The saturation field of a Heisenberg magnet on two squares that share a corner

Site i has spin sᵢ and spin vector Sᵢ (ħ = 1). When −BΣᵢ Sᵢᶻ is added, the fully polarized state is a ground state exactly when B ≥ B*. Enclose B* for
  (a) H = 2S₁·S₂ + 2S₁·S₃ + S₂·S₄ + S₃·S₄ + S₄·S₅ + S₄·S₆ + 2S₅·S₇ + 2S₆·S₇, with all spins 3/2
  (b) H = 2S₁·S₂ + 2S₁·S₃ + S₂·S₄ + S₃·S₄ + S₄·S₅ + S₄·S₆ + 2S₅·S₇ + 2S₆·S₇, with spin 5/2 on sites 1, 4 and 7; 1/2 on sites 2, 3, 5 and 6
  (c) H = S₁·S₂ + S₁·S₃ + S₂·S₄ + S₃·S₄ + S₄·S₅ + S₄·S₆ + S₅·S₇ + S₆·S₇, with spin 3/2 on sites 1, 4 and 7; 1 on sites 2, 3, 5 and 6
  (d) H = S₁·S₂ + 2S₁·S₃ + S₂·S₄ + 2S₃·S₄ + S₄·S₅ + S₄·S₆ + 2S₅·S₇ + 2S₆·S₇, with all spins 1/2

Bounds are rounded outwards (lower ones down, upper ones up). Percentages come from the rounded numbers as printed.

(a) Put nᵢ = sᵢ − Sᵢᶻ ≥ 0 and let J be the couplings. Counted from the polarized state, the energy is Σ Jnᵢnⱼ + Σ (B − Σⱼ Jsⱼ)nᵢ plus the transverse exchange. With |A|² = A†A, that exchange is the cross part of W/2, where
  W = (1/3)|3S₁⁺ + 2S₂⁺ + 2S₃⁺|² + (1/3)|2S₅⁺ + 2S₆⁺ + 3S₇⁺|² + (1/24)|8S₂⁺ − 4S₃⁺ + 3S₄⁺|² + (1/8)|4S₃⁺ + 3S₄⁺|² + (1/6)|3S₄⁺ + 2S₅⁺ + 2S₆⁺|² + 2|S₅⁺ − S₆⁺|².
The rest of W is Σ κᵢSᵢ⁻Sᵢ⁺, and Sᵢ⁻Sᵢ⁺ = nᵢ(2sᵢ + 1 − nᵢ) ≤ 2sᵢnᵢ. Both W and Σ Jnᵢnⱼ are nonnegative and can be dropped. So no number of flips lowers the energy once B ≥ Σⱼ Jsⱼ + κᵢsᵢ at every site:
site | Σⱼ Jsⱼ | κᵢ | field
1 | 6 | 3 | 21/2
2 | 9/2 | 4/3 + 8/3 = 4 | 21/2
3 | 9/2 | 4/3 + 2/3 + 2 = 4 | 21/2
4 | 6 | 3/8 + 9/8 + 3/2 = 3 | 21/2
5 | 9/2 | 4/3 + 2/3 + 2 = 4 | 21/2
6 | 9/2 | 4/3 + 2/3 + 2 = 4 | 21/2
7 | 6 | 3 | 21/2
So B* ≤ 21/2.

One magnon, made by Σ uᵢSᵢ⁻, lowers the energy if B < Σ Jsᵢsⱼ(uᵢ − uⱼ)²/Σ sᵢuᵢ². With u = (4, −3, −3, 4, −3, −3, 4),
  B* ≥ [27·7²]/[(9/2)·4² + 6·3²] = 21/2 = 10.5. The bounds meet, so B* = 21/2 = 10.5.

(b) Now
  W = (1/3)|3S₁⁺ + 2S₂⁺ + 2S₃⁺|² + (1/3)|2S₅⁺ + 2S₆⁺ + 3S₇⁺|² + (1/24)|8S₂⁺ − 4S₃⁺ + 3S₄⁺|² + (1/8)|4S₃⁺ + 3S₄⁺|² + (1/6)|3S₄⁺ + 2S₅⁺ + 2S₆⁺|² + 2|S₅⁺ − S₆⁺|².
It is enough that B reach these fields:
site | Σⱼ Jsⱼ | κᵢ | field
1 | 2 | 3 | 19/2
2 | 15/2 | 4/3 + 8/3 = 4 | 19/2
3 | 15/2 | 4/3 + 2/3 + 2 = 4 | 19/2
4 | 2 | 3/8 + 9/8 + 3/2 = 3 | 19/2
5 | 15/2 | 4/3 + 2/3 + 2 = 4 | 19/2
6 | 15/2 | 4/3 + 2/3 + 2 = 4 | 19/2
7 | 2 | 3 | 19/2
So B* ≤ 19/2.

With u = (−1, 4, 4, −1, 4, 4, −1),
  B* ≥ [15·5²]/[(15/2)·1² + 2·4²] = 750/79 ≥ 9.4936.

Hence 9.4936 ≤ B* ≤ 9.5, a gap of 0.067% of the lower bound. Numerically (uncertified) B* ≈ 9.50000, so the lower bound has all of the slack.

(c) Now
  W = (1/3)|3S₁⁺ + S₂⁺ + S₃⁺|² + (1/3)|S₅⁺ + S₆⁺ + 3S₇⁺|² + (1/114)|19S₂⁺ − 2S₃⁺ + 6S₄⁺|² + (7/646)|17S₃⁺ + 6S₄⁺|² + (1/114)|6S₄⁺ + 19S₅⁺ − 2S₆⁺|² + (7/646)|6S₄⁺ + 17S₆⁺|² + (13/51)|S₄⁺|².
It is enough that B reach these fields:
site | Σⱼ Jsⱼ | κᵢ | field
1 | 2 | 3 | 13/2
2 | 3 | 1/3 + 19/6 = 7/2 | 13/2
3 | 3 | 1/3 + 2/57 + 119/38 = 7/2 | 13/2
4 | 4 | 6/19 + 126/323 + 6/19 + 126/323 + 13/51 = 5/3 | 13/2
5 | 3 | 1/3 + 19/6 = 7/2 | 13/2
6 | 3 | 1/3 + 2/57 + 119/38 = 7/2 | 13/2
7 | 2 | 3 | 13/2
So B* ≤ 13/2.

With u = (2, −4, −4, 7, −4, −4, 2),
  B* ≥ [6·6² + 6·11²]/[3·2² + 4·4² + (3/2)·7²] = 1884/299 ≥ 6.3010.

Hence 6.3010 ≤ B* ≤ 6.5, a gap of 3.2% of the lower bound. Numerically B* ≈ 6.3028, so the upper bound has over 99% of the slack.

(d) Now
  W = |S₁⁺ + 2S₃⁺ + S₄⁺|² + |S₅⁺ + S₆⁺ + 2S₇⁺|² + (1/4)|4S₁⁺ + S₂⁺ − S₄⁺|² + (1/92)|23S₂⁺ + 5S₄⁺|² + (1/4)|S₄⁺ + 4S₅⁺ − S₆⁺|² + (5/12)|S₄⁺ + 3S₆⁺|² + (56/69)|S₄⁺|².
It is enough that B reach these fields:
site | Σⱼ Jsⱼ | κᵢ | field
1 | 3/2 | 1 + 4 = 5 | 4
2 | 1 | 1/4 + 23/4 = 6 | 4
3 | 2 | 4 | 4
4 | 5/2 | 1 + 1/4 + 25/92 + 1/4 + 5/12 + 56/69 = 3 | 4
5 | 3/2 | 1 + 4 = 5 | 4
6 | 3/2 | 1 + 1/4 + 15/4 = 5 | 4
7 | 2 | 4 | 4
So B* ≤ 4.

With u = (2, −1, −4, 5, −2, −2, 2),
  B* ≥ [(1/4)·3² + (3/4)·6² + (1/2)·9² + (1/2)·7² + 4²]/[2·2² + (1/2)·1² + (1/2)·4² + (1/2)·5²] = 441/116 ≥ 3.8017.

Hence 3.8017 ≤ B* ≤ 4, a gap of 5.2% of the lower bound. Numerically B* ≈ 3.8070, so the upper bound has 97% of the slack.